Two-dimensional He⁺ in a strip of width 0.6: bounding the mean square of z from both sides by a moment bootstrap

An electron moves in the xz plane at distance r from a charge 2 fixed at the origin, and at distance ρ from the z axis. A hard wall confines it to ρ ≤ 0.3. E is the ground-state energy. In atomic units
  H = −∇²/2 + V, with V = −2/r.
Take it as known from a trial state that E ≤ −1.6566. The trial state's other means are not bounds, however. The task is to bound the mean square of z in the exact state, without a basis set.

The configurations are 0 ≤ ρ ≤ r with ρ ≤ 0.3. The lowest state is unique and has no nodes, so it is a function of r and ρ². With Δ = ∇², off the axis,
  |∇r|² = 1, |∇ρ|² = 1, ∇r·∇ρ = ρ/r, Δr = 1/r, Δρ = 0.
The quantity to bound is the mean of O = r² − ρ². In the trial state, which comes from a large variational calculation, this mean is about 0.028 (computed).

Let ψ be the lowest state, ⟨X⟩ the mean of X with weight |ψ|², and g = ∇ ln ψ. For any function f, ⟨f(H − E)⟩ = 0, which after integrating by parts reads
  ⟨f|g|²/2 + f(V − E) − Δf/4⟩ = 0.
For any vector field Y, integrating by parts gives
  ⟨Y·g + div Y/2⟩ = 0,
where div(h∇v) = ∇h·∇v + hΔv. Here Y and ∇f must stay bounded near the charges, have no jumps, and grow at most like a power, so that no boundary term is left. The bootstrap keeps a few of these identities, forgets that they come from a wave function, and allows any probability distribution of the configuration and of g that satisfies them. The bound is the most extreme mean of any allowed distribution. An identity that this distribution already satisfies can't improve it alone. One that it violates may not either, if other distributions tie with it. To prove a bound, add the identities with multipliers, so that f and Y become sums. Completing the square in g gives
  ⟨f(V − E) − Δf/4 + div Y/2 − |Y|²/(2f)⟩ ≤ 0, provided that f ≥ 0.
As f ≥ 0, this stays true with E raised to −1.6566. Call the function in these brackets U. Then if O + U ≥ C everywhere, ⟨O⟩ ≥ C, and if O − U ≤ C everywhere, ⟨O⟩ ≤ C. “Proved” means that this was verified rigorously for all configurations by Bernstein subdivision. Proved bounds are rounded outwards. Limits are for ε → 0⁺, and a vanishing probability can still add to a mean that is large there. The distributions are rounded, so they meet even the kept identities only to within about 3% of their terms.

Each round scans a list of 16 simple identities for single additions, taking each f with its matching Y. It also looks for groups, by adding all the identities up to some degree and, if they gain, dropping the least useful in turn. It sets aside additions that gain too little, are numerically doubtful, or would bring more than 6 new identities or 14 in all. Of the rest it keeps the one with the largest estimate of ln(old gap/new gap)/(n + 1), even if another has a better bound. Here n is the number of identities added, and the gap is to the trial state's mean of O. Any other additions shown are picked afterwards, and only if their bounds are worse and don't nearly tie.

First the lower bound. Start with (1) and (2):
  (1) f = 1: ⟨|g|²⟩/2 − 2⟨1/r⟩ − E = 0.
  (2) Y = ∇r: ⟨∇r·g⟩ + ⟨1/r⟩/2 = 0.
These alone give nothing beyond the range of O itself (computed).

Round 1. Some of the candidate identities:
  (3) f = ρ²: ⟨ρ²|g|²⟩/2 − 1/2 − 2⟨ρ²/r⟩ − E⟨ρ²⟩ = 0.
  (4) Y = ρ²∇r: ⟨ρ²∇r·g⟩ + 3⟨ρ²/r⟩/2 = 0.
  (5) f = r²: ⟨r²|g|²⟩/2 − 1 − 2⟨r⟩ − E⟨r²⟩ = 0.
  (6) f = rρ²: ⟨rρ²|g|²⟩/2 − ⟨r⟩/2 − 5⟨ρ²/r⟩/4 − 2⟨ρ²⟩ − E⟨rρ²⟩ = 0.
  (7) f = r³: ⟨r³|g|²⟩/2 − 9⟨r⟩/4 − 2⟨r²⟩ − E⟨r³⟩ = 0.
  (8) Y = ρ∇ρ: ⟨ρ∇ρ·g⟩ + 1/2 = 0.
  (9) f = r: ⟨r|g|²⟩/2 − ⟨1/r⟩/4 − 2 − E⟨r⟩ = 0.
  (10) Y = r∇r: ⟨r∇r·g⟩ + 1 = 0.
Adding identities to those kept so far would give (computed):
  (3), (4), (5), (6) and (7): ⟨O⟩ ≥ 0.0086
  (8): no gain (meaning under about 1% of what is left to gain)
  (3) and (4): no gain
  (9) and (10): no gain
Keep (3), (4), (5), (6) and (7). Leaving one of them out would give, for example (computed):
  (3), (4), (5) and (6) alone: no gain
  (3), (4), (5) and (7) alone: no gain
With f = 0.00165 − 0.044r² + 0.044ρ² + 0.1r³ − 0.135rρ² and Y = (0.0066 − 0.04ρ²)∇r, ⟨O⟩ ≥ 0.0081 is proved.
One more round was tried, but did not end in a better proved bound.

Now the upper bound. Start with (1) and (2).
No bound is found with these alone, so the search first adds (5) and (11):
  (11) Y = r²∇r: ⟨r²∇r·g⟩ + 3⟨r⟩/2 = 0.
With f = 1.3r² and Y = 1.7r²∇r, ⟨O⟩ ≤ 1.32 is proved.

Round 1. Some of the candidate identities:
  (12) Y = r²ρ∇ρ: ⟨r²ρ∇ρ·g⟩ + ⟨r²⟩/2 + ⟨ρ²⟩ = 0.
Adding identities to those kept so far would give (computed):
  (8): ⟨O⟩ ≤ 1.10
  (12): ⟨O⟩ ≤ 0.46
  (4): no gain
Keep (12). With f = 0.001 + 0.47r² and Y = (0.02 + 0.5r²)∇r + 2.7r²ρ∇ρ, ⟨O⟩ ≤ 0.47 is proved.

Round 2. Adding identities to those kept so far would give (computed):
  (3) and (4): ⟨O⟩ ≤ 0.27
  (10): ⟨O⟩ ≤ 0.44
Keep (3) and (4). Leaving one of them out would give, for example (computed):
  (3) alone: ⟨O⟩ ≤ 0.32
  (4) alone: no gain
With f = 0.000009 + 0.48r² − 0.44ρ² and Y = (0.0005 + 0.5r² − 0.8ρ²)∇r + 2.2r²ρ∇ρ, ⟨O⟩ ≤ 0.28 is proved.

Round 3. Some of the candidate identities:
  (13) Y = rρ∇ρ: ⟨rρ∇ρ·g⟩ + ⟨r⟩/2 + ⟨ρ²/r⟩/2 = 0.
  (14) Y = rρ²∇r: ⟨rρ²∇r·g⟩ + 2⟨ρ²⟩ = 0.
Adding identities to those kept so far would give (computed):
  (8): ⟨O⟩ ≤ 0.268
  (9) and (10): no gain
  (10): no gain
  (6), (7), (8), (9), (13) and (14): ⟨O⟩ ≤ 0.109
  (13): ⟨O⟩ ≤ 0.268
Keep (6), (7), (8), (9), (13) and (14). Leaving one of them out would give, for example (computed):
  (6), (7), (8), (9) and (13) alone: ⟨O⟩ ≤ 0.145
  (6), (8), (9), (13) and (14) alone: ⟨O⟩ ≤ 0.144
With f = 0.0099 − 0.04r + 0.3r² + 0.55ρ² + 0.1r³ − 2.7rρ² and Y = (0.02 + 0.94r² + 2ρ² − 10rρ²)∇r + (0.75ρ − 3rρ + 3.1r²ρ)∇ρ, ⟨O⟩ ≤ 0.113 is proved.
One more round was tried, but did not end in a better proved bound.

Together, 0.0081 ≤ ⟨O⟩ ≤ 0.113.